Free energy of a lattice gas with plaquette interactions

Each site of the infinite square lattice is empty (0) or occupied (1). Every 2×2 block has Boltzmann weight 1 with no particle, one particle or three particles; 2 with just a diagonal pair; and is otherwise forbidden. Bound κ = lim Z^(1/N), where Z sums these weights on a rectangle of N sites with free boundaries. The free energy per site is −kT ln κ.

Bounds are rounded outwards (lower ones down, upper ones up), and the gaps between them come from the printed numbers.

Let λₙ and μₙ be the growth factors of Z per row on an open strip and on a cylinder, with rows of n sites. Building Z column by column instead uses a matrix S that is symmetric, because the weights are mirror symmetric. Rayleigh's principle for S, with half of a strip as trial vector, gives κ^(n−m) ≥ λₙ/λₘ for odd m < n, and tr Sⁿ gives κⁿ ≤ μₙ for even n (Calkin–Wilf).

Each growth factor is the top eigenvalue of a transfer matrix T. Rows equivalent under spatial symmetry form one class. Entry (i, j) sums the weights of all rows of class j that can follow one of class i. Rows that are forbidden, or that nothing can follow, are left out.

Strip of 1, on 0, 1: T = [1 1; 1 1], so λ₁ = 2.
Strip of 2, on 00, 01, 11: T = [1 2 0; 1 2 1; 0 2 0] has the characteristic factor x² − 4x + 2, so λ₂ = 2 + √2 ≈ 3.4142.
Cylinder of 2, joined both ways round, on 00, 01, 11: T = [1 2 0; 1 4 1; 0 2 0] has the characteristic factor x³ − 5x² + 2, so μ₂ ≈ 4.9173.
Strip of 3, on 000, 001, 010, 011, 101, 111: T = [1 2 1 0 1 0; 1 1 2 1 0 0; 1 4 0 0 4 1; 0 1 0 1 2 0; 1 0 4 4 0 1; 0 0 1 0 1 0] maps (11, 11, 21, 9, 20, 6) to (74, 73, 141, 60, 137, 41), so 73/11 ≤ λ₃ ≤ 137/20. Numerically, λ₃ ≈ 6.7392.
Cylinder of 3, on 000, 001, 011: T = [1 3 0; 1 4 0; 0 0 4] has the characteristic factor x² − 5x + 1, so μ₃ = (5 + √21)/2 ≈ 4.7913.
Strip of 4, on 0000, 0001, 0010, 0011, 0101, 0110, 0111, 1001, 1011, 1111: T = [1 2 2 0 2 0 0 1 0 0; 1 1 3 1 2 0 0 0 1 0; 1 3 2 0 4 0 1 2 0 0; 0 1 0 0 2 1 0 1 0 0; 1 2 4 2 8 0 2 0 4 1; 0 0 0 2 0 0 0 0 4 0; 0 0 1 0 2 0 0 0 1 0; 1 0 4 2 0 0 0 0 0 0; 0 1 0 0 4 2 1 0 2 0; 0 0 0 0 2 0 0 0 0 0] maps (6, 7, 10, 4, 20, 3, 4, 4, 8, 3) to (84, 95, 139, 54, 271, 40, 58, 54, 113, 40), so 40/3 ≤ λ₄ ≤ 58/4. Numerically, λ₄ ≈ 13.691.
Cylinder of 4, on 0000, 0001, 0011, 0101, 0111, 1111: T = [1 4 0 2 0 0; 1 5 0 4 1 0; 0 0 2 0 0 0; 1 8 0 16 8 1; 0 1 0 4 1 0; 0 0 0 2 0 0] has the characteristic factor x⁴ − 23x³ + 50x² + 90x − 20, so μ₄ ≈ 20.324.
Cylinder of 6, on 000000, 000001, 000011, 000101, 000111, 001001, 001011, 001111, 010101, 010111, 011011, 011111, 111111: T = [1 6 0 6 0 3 0 0 2 0 0 0 0; 1 7 0 9 1 4 0 0 4 1 0 0 0; 0 0 2 0 0 0 6 0 0 0 0 0 0; 1 9 0 20 4 4 0 0 16 8 0 1 0; 0 1 0 4 0 1 0 0 4 0 1 0 0; 1 8 0 8 2 8 0 0 0 0 0 0 0; 0 0 3 0 0 0 12 1 0 0 0 0 0; 0 0 0 0 0 0 2 0 0 0 0 0 0; 1 12 0 48 12 0 0 0 64 48 0 12 1; 0 1 0 8 0 0 0 0 16 4 4 1 0; 0 0 0 0 2 0 0 0 0 8 8 0 0; 0 0 0 1 0 0 0 0 4 1 0 0 0; 0 0 0 0 0 0 0 0 2 0 0 0 0], so μ₆ ≈ 89.719.

Each eigenvalue lies between a Rayleigh quotient and the largest ratio (Tv)ᵢ/vᵢ of a positive vector (Collatz–Wielandt), and what follows uses those enclosures unrounded, or the exact values. The table skips some odd n, takes the best m, and gives the least gap so far in ln κ over the estimated entropy, Δ ≈ 0.19 per site.
n | m | κ ≥ | κ ≤ | gap/Δ | time
2 | 1 | 1.7071 | 2.2175 | 138% | <0.01 s
3 | 1 | 1.8356 | – | 99.5% | <0.01 s
4 | 3 | 2.0315 | 2.1233 | 23% | <0.01 s
5 | 3 | 2.0516 | – | 18% | <0.01 s
6 | 5 | 2.0926 | 2.1159 | 5.8% | <0.01 s
8 | 7 | 2.1091 | 2.1150 | 1.5% | <0.01 s
10 | 9 | 2.1133 | 2.1148 | 0.37% | 0.01 s
12 | 11 | 2.11438 | 2.11474 | 0.090% | 0.03 s
14 | 13 | 2.114645 | 2.114733 | 0.022% | 0.1 s
16 | 15 | 2.114709 | 2.114732 | 0.0057% | 0.6 s

Parity matters here: μ₃^(1/3) = 1.686 is below κ.

Altogether 0.748917 ≤ ln κ ≤ 0.748929. With all weights raised to the powers 1 ∓ 0.01, μ₁₆ gives κ ≤ 2.103033 and κ ≤ 2.126560. As ln κ is convex in that power, chords to κ ≥ 2.114709 bound its slope, the mean log weight per site: 0.5536 ≤ ⟨ln w⟩ ≤ 0.5589. So the entropy has 0.1900 ≤ ln κ − ⟨ln w⟩ ≤ 0.1954.